Eight spin-½ electrons on Haldane's sphere at 2l = 17 with Coulomb repulsion in the n = 2 level, total spin 2

N = 8 spin-½ electrons share the 18 orbitals of one Landau level on a sphere, a finite shell with l = 17/2. That is the value 2l = (5/2) N − 3 of Halperin's singlet ν = 2/5 state. With n_m the number of pairs of angular momentum 2l − m (spin triplets for odd m, singlets otherwise), and Haldane's pseudopotentials V_m as coefficients,
H = 0.6384 n₀ + 0.4629 n₁ + 0.497 n₂ + 0.4287 n₃ + 0.4793 n₄ + 0.37 n₅ + 0.3274 n₆ + 0.3009 n₇ + 0.2824 n₈ + 0.2685 n₉ + 0.258 n₁₀ + 0.2497 n₁₁ + 0.2433 n₁₂ + 0.2383 n₁₃ + 0.2345 n₁₄ + 0.2318 n₁₅ + 0.23 n₁₆ + 0.2292 n₁₇.
These are the rounded values for 1/r (in units of e²/εℓ) in the n = 2 Landau level, with r the chord in magnetic lengths ℓ and radius √(13/2). There is no neutralizing background. Bound the lowest energy E with total spin S = 2.

Bounds are rounded outwards (lower ones down, upper ones up), and the certificate's constant down. Gaps come from the printed numbers.

The 18 numbers n_m ≥ 0 sum to 28, of which S(S + 1)/2 + 3N(N − 2)/8 = 21 are triplets. Spread evenly over the pair states they give 10.463, the mean energy of all 2,267,460 states with S = S_z = 2. The best S = 2 vector in 86,408 occupation states (19 s) gives E ≤ 9.575. Gaps to the upper bound are given as shares of the 0.888 gained below that mean.

Minimizing ⟨H⟩ over mean n_m, under conditions that every state obeys, bounds E from below. The rank-k density multipole has the square G_k = 8 + 2 Σ R_k(m) n_m ≥ 0, where the 6j symbol in R_k(m) = 18(−1)^m{17/2 17/2 17−m; 17/2 17/2 k} makes it a polynomial in x = (17 − m)(18 − m)/161.5 − 1: R₁ = x, R₂ = (969 x² + 6 x − 323)/640. The spin density gives G′_k = 24 + 2 (Σ_triplet − 3 Σ_singlet) R_k n_m ≥ 0.
With G₁ alone, the minimum 9.231 has n₁ = 52/9, n₇ = 137/9 and n₈ = 7, where R₁ ≈ 0.684, −0.319, −0.443 and G₁ = 0.
With G₁ and G₂ alone, the minimum 9.252 has n₁ ≈ 6.66, n₇ ≈ 10.60, n₈ = 7 and n₉ ≈ 3.75, where R₂ ≈ 0.211, −0.354, −0.212, −0.045 and G₁ = G₂ = 0.
With G₁, …, G₄ alone, the minimum 9.257 has n₁ ≈ 6.58, n₇ ≈ 11.54, n₈ = 7, n₉ ≈ 2.58 and n₁₇ ≈ 0.295, where R₄ ≈ −0.440, 0.066, −0.175, −0.361, 1.000 and G₁ = G₂ = G₄ = 0.
With G₁, …, G₅ alone, the minimum 9.387 has n₁ ≈ 7.34, n₆ = 7, n₇ ≈ 5.57, n₉ ≈ 0.0842 and n₁₁ ≈ 8.00, where R₅ ≈ −0.465, −0.274, −0.360, 0.002, 0.417 and G₁ = G₄ = G₅ = 0.
Each row gives the bound, and the multipole that its minimum violates most (relative to its constant term), both from unrounded n_m.
conditions | E ≥ | gap | worst multipole | time
G_k, k ≤ 1 | 9.231 | 39% | G₅ = −12 | 1 ms
G_k, k ≤ 2 | 9.252 | 36% | G₅ = −9.2 | 1 ms
G_k, k ≤ 3 | 9.252 | 36% | G₅ = −9.2 | 1 ms
G_k, k ≤ 4 | 9.257 | 36% | G₅ = −10 | 2 ms
G_k, k ≤ 5 | 9.387 | 21% | G₉ = −3.7 | 2 ms
G_k, k ≤ 6 | 9.388 | 21% | G₉ = −1.6 | 3 ms
G_k, k ≤ 8 | 9.388 | 21% | G₉ = −1.6 | 4 ms
G_k, k ≤ 10 | 9.388 | 21% | all ≥ 0 | 4 ms
all G_k, G′_k | 9.388 | 21% | all ≥ 0 | 30 ms
Onsager's choice, subtracting the potential's own multipole expansion, gives 8.585 (gap 111%).

A rounded certificate for the full linear program subtracts
0.085 G₁ + 0.005 G₄ + 0.016 G₅ + 0.002 (triplets − 21)
from H, leaving the constant −0.80600 and pair energies ≥ 0.36387. So E ≥ 28·0.36387 − 0.80600 ≥ 9.382. The best trial state's excess of 0.193 over that sits, by unrounded values, in G₅ (22%), n₁₄ (12%), n₁₅ (12%), n₁₃ (10%), G₄ (8%) and n₅ (8%), with the other 28% in smaller terms. The unrounded certificate, which isn't printed, proves the stronger 9.388.

For cubic O, O†O + OO† has no three-body part, so it constrains the n_m too. Its positivity for O = a†a†a† (T1: 46 blocks up to 6×6, 0.1 s) leaves the bound as it is. Adding O = a†a†a (T2: 51 blocks up to 18×18, 0.2 s) gives 9.464 (gap 13%). In all, 9.464 ≤ E ≤ 9.575, with the lower bound from the run with T2, whose own certificate isn't printed.

The mean n_m for m ≤ 9 at each optimum, and the structure factor from all the unrounded n_m (uncertified):
m | x | spread evenly | linear program | + T1, T2 | best trial
0 | 0.89 | 1.43 | 0 | 0.00 | 0.01
1 | 0.68 | 4.53 | 6.59 | 5.22 | 6.36
2 | 0.49 | 1.27 | 0 | 0.00 | 0.05
3 | 0.30 | 3.98 | 0.85 | 2.47 | 3.04
4 | 0.13 | 1.11 | 0 | 0.00 | 0.13
5 | −0.03 | 3.43 | 0 | 2.41 | 2.44
6 | −0.18 | 0.94 | 7.00 | 2.99 | 1.95
7 | −0.32 | 2.88 | 4.51 | 5.62 | 3.21
8 | −0.44 | 0.78 | 0 | 1.55 | 0.92
9 | −0.55 | 2.33 | 3.55 | 2.84 | 2.10
G_k/8 for k = 1, …, 12, linear program: 0, 0.47, 1.98, 0, 0, 0.21, 1.03, 1.22, 0, 0.73, 1.56, 1.21.
+ T1, T2: 0.01, 0.18, 1.83, 0.26, 0.20, 0.67, 0.91, 0.78, 0.46, 0.78, 1.09, 0.85.
Best trial: 0.00, 1.10, 0.82, 0.40, 0.33, 0.48, 0.72, 0.73, 0.59, 0.68, 0.91, 0.93.

The same conditions, spin by spin:
S | E ≥ | E ≤
0 | 9.471 | 9.575
1 | 9.467 | 9.579
2 | 9.464 | 9.575
3 | 9.464 | 9.571
4 | 9.475 | 9.544
No spin is excluded for the ground state. A Zeeman term −B S_z forces S = 4 when B > 0.080.